Twelve spin-polarized electrons on Haldane's sphere at 2l = 17 with softened Coulomb repulsion

N = 12 spin-polarized electrons share the 18 orbitals of one Landau level on a sphere, a finite shell with l = 17/2. That is the value 2l = (5/3) N − 3 of the Read–Rezayi ν = 3/5 state. With n_m the number of pairs of angular momentum 2l − m (m odd), and Haldane's pseudopotentials V_m as coefficients,
H = 0.2594 n₁ + 0.2205 n₃ + 0.1971 n₅ + 0.1819 n₇ + 0.1715 n₉ + 0.1645 n₁₁ + 0.1598 n₁₃ + 0.157 n₁₅ + 0.1559 n₁₇.
These are the rounded values for 1/√(r² + 9) (in units of e²/εℓ) in the n = 0 Landau level, with r the chord in magnetic lengths ℓ and radius √(17/2). There is no neutralizing background. Bound the ground-state energy E.

Bounds are rounded outwards (lower ones down, upper ones up), and the certificate's constant down. Gaps come from the printed numbers.

The 9 numbers n_m ≥ 0 sum to 66. Spread evenly over the pair states they give 13.4309, the mean energy of all 18,564 states. The occupations 011111100001111110 of the L_z orbitals give E ≤ 13.3028. An unrestricted determinant (0.1 s) gives E ≤ 13.2799. The best vector in 676 occupation states (70 ms) gives E ≤ 13.2525. Gaps to the best upper bound are given as shares of the 0.1784 gained below that mean.

Minimizing ⟨H⟩ over mean n_m, under conditions that every state obeys, bounds E from below. The rank-k density multipole has the square G_k = 12 + 2 Σ R_k(m) n_m ≥ 0, where the 6j symbol in R_k(m) = 18(−1)^m{17/2 17/2 17−m; 17/2 17/2 k} makes it a polynomial in x = (17 − m)(18 − m)/161.5 − 1: R₁ = x, R₂ = (969 x² + 6 x − 323)/640. The six holes form h_m = n_m − (1/3) w_m ≥ 0 pairs in a channel of w_m states, so n₁ ≥ 11, n₃ ≥ 29/3, n₅ ≥ 25/3 and so on.
With G₁ alone, the minimum 12.8083 has n₅ ≈ 52.83 and n₇ = 303/23, where R₁ ≈ −0.034, −0.319 and G₁ = 0. Dually, with rounded multipliers, every V_m ≥ 0.1989 + 0.0534 R₁, and Σ R_k n_m ≥ −6, so E ≥ 66·0.1989 − 6·0.0534 ≥ 12.8070.
With G₁ and G₂ alone, the minimum 13.1452 has n₃ ≈ 32.47, n₅ ≈ 18.40 and n₁₇ ≈ 15.12, where R₂ ≈ −0.365, −0.503, 1.000 and G₁ = G₂ = 0. Dually, again with rounded multipliers, every V_m ≥ 0.2062 + 0.0643 R₁ + 0.0139 R₂, so E ≥ 66·0.2062 − 6·0.0782 ≥ 13.1400.
With G₁, …, G₃ alone, the minimum 13.2216 has n₁ ≈ 5.58, n₃ ≈ 30.97, n₉ ≈ 14.37 and n₁₁ ≈ 15.08, where R₃ ≈ −0.211, −0.402, 0.416, 0.110 and G₁ = G₂ = G₃ = 0.
With G₁, …, G₄ alone, the minimum 13.2263 has n₁ ≈ 7.03, n₃ ≈ 26.53, n₅ ≈ 2.38, n₉ ≈ 25.51 and n₁₇ ≈ 4.55, where R₄ ≈ −0.440, 0.031, 0.386, −0.361, 1.000 and G₁ = G₂ = G₃ = G₄ = 0.
Each row gives the bound, and the multipole that its minimum violates most, both from unrounded n_m.
conditions | E ≥ | gap | worst multipole | time
G_k, k ≤ 1 | 12.8083 | 249% | G₂ = −50 | <1 ms
G_k, k ≤ 2 | 13.1452 | 60% | G₃ = −43 | <1 ms
G_k, k ≤ 3 | 13.2216 | 17% | G₄ = −13 | <1 ms
G_k, k ≤ 4 | 13.2263 | 15% | G₇ = −19 | <1 ms
G_k, k ≤ 5 | 13.2263 | 15% | G₇ = −19 | 1 ms
G_k, k ≤ 6 | 13.2263 | 15% | G₇ = −19 | 1 ms
G_k, k ≤ 8 | 13.2277 | 14% | G₁₁ = −5.8 | 2 ms
G_k, k ≤ 10 | 13.2290 | 13% | G₁₁ = −4.6 | 2 ms
G_k, k ≤ 12 | 13.2296 | 13% | G₁₆ = −0.94 | 2 ms
G_k, k ≤ 16 | 13.2297 | 13% | all ≥ 0 | 3 ms
all G_k, holes | 13.2397 | 7.2% | all ≥ 0 | 5 ms
Onsager's choice, subtracting the potential's own multipole expansion, gives 13.2224 (gap 17%).

A rounded certificate for the full linear program subtracts
0.03156 G₁ + 0.00637 G₂ + 0.00064 G₁₁ + 0.00056 G₁₂ + 0.00713 h₁ + 0.00053 h₉ + 0.00088 h₁₁ + 0.00033 h₁₃
from H, leaving the constant −0.383324 and pair energies ≥ 0.206406. So E ≥ 66·0.206406 − 0.383324 ≥ 13.2394. The best trial state's excess of 0.0131 over that sits, by unrounded values, in G₂ (58%), G₁₁ (12%), h₁ (10%) and G₁₂ (10%), with the other 10% in smaller terms. The unrounded certificate, which isn't printed, proves the stronger 13.2397.

For cubic O, O†O + OO† has no three-body part, so it constrains the n_m too. Its positivity for O = a†a†a† (T1: 21 blocks up to 3×3, 30 ms) leaves the bound as it is. Adding O = a†a†a (T2: 25 blocks up to 9×9, 70 ms) gives 13.2470 (gap 3.1%). In all, 13.2470 ≤ E ≤ 13.2525, with the lower bound from the run with T2, whose own certificate isn't printed.

The mean n_m at each optimum, and the structure factor from all the unrounded n_m (uncertified):
m | x | spread evenly | linear program | + T1, T2 | best trial
1 | 0.68 | 14.24 | 11.00 | 11.00 | 11.18
3 | 0.30 | 12.51 | 11.37 | 13.26 | 13.00
5 | −0.03 | 10.78 | 17.58 | 13.45 | 13.69
7 | −0.32 | 9.06 | 8.15 | 9.25 | 9.36
9 | −0.55 | 7.33 | 5.67 | 6.78 | 6.31
11 | −0.74 | 5.61 | 4.33 | 5.07 | 4.75
13 | −0.88 | 3.88 | 3.00 | 4.13 | 4.05
15 | −0.96 | 2.16 | 3.71 | 2.47 | 2.96
17 | −1.00 | 0.43 | 1.20 | 0.60 | 0.69
G_k/12 for k = 1, …, 12, linear program: 0, 0, 0.11, 1.48, 0.21, 0.33, 0.25, 0.95, 0.59, 0.26, 0, 0.
+ T1, T2: 0.00, 0.03, 0.31, 0.90, 0.55, 0.45, 0.46, 0.48, 0.41, 0.29, 0.18, 0.24.
Best trial: 0.00, 0.10, 0.22, 1.02, 0.43, 0.46, 0.46, 0.50, 0.42, 0.29, 0.21, 0.19.

Adding ⟨H⟩ ≤ 13.2526 (just above the upper bound) and extremizing each quantity proves that every ground state has 11.00 ≤ ⟨n₁⟩ ≤ 11.69, 11.47 ≤ ⟨n₃⟩ ≤ 14.97, 4.48 ≤ ⟨G₄⟩ ≤ 13.95 and G₁ ≤ 0.177. As L(L + 1) = 80.75 G₁, its angular momentum is L ≤ 3, out of a possible 36.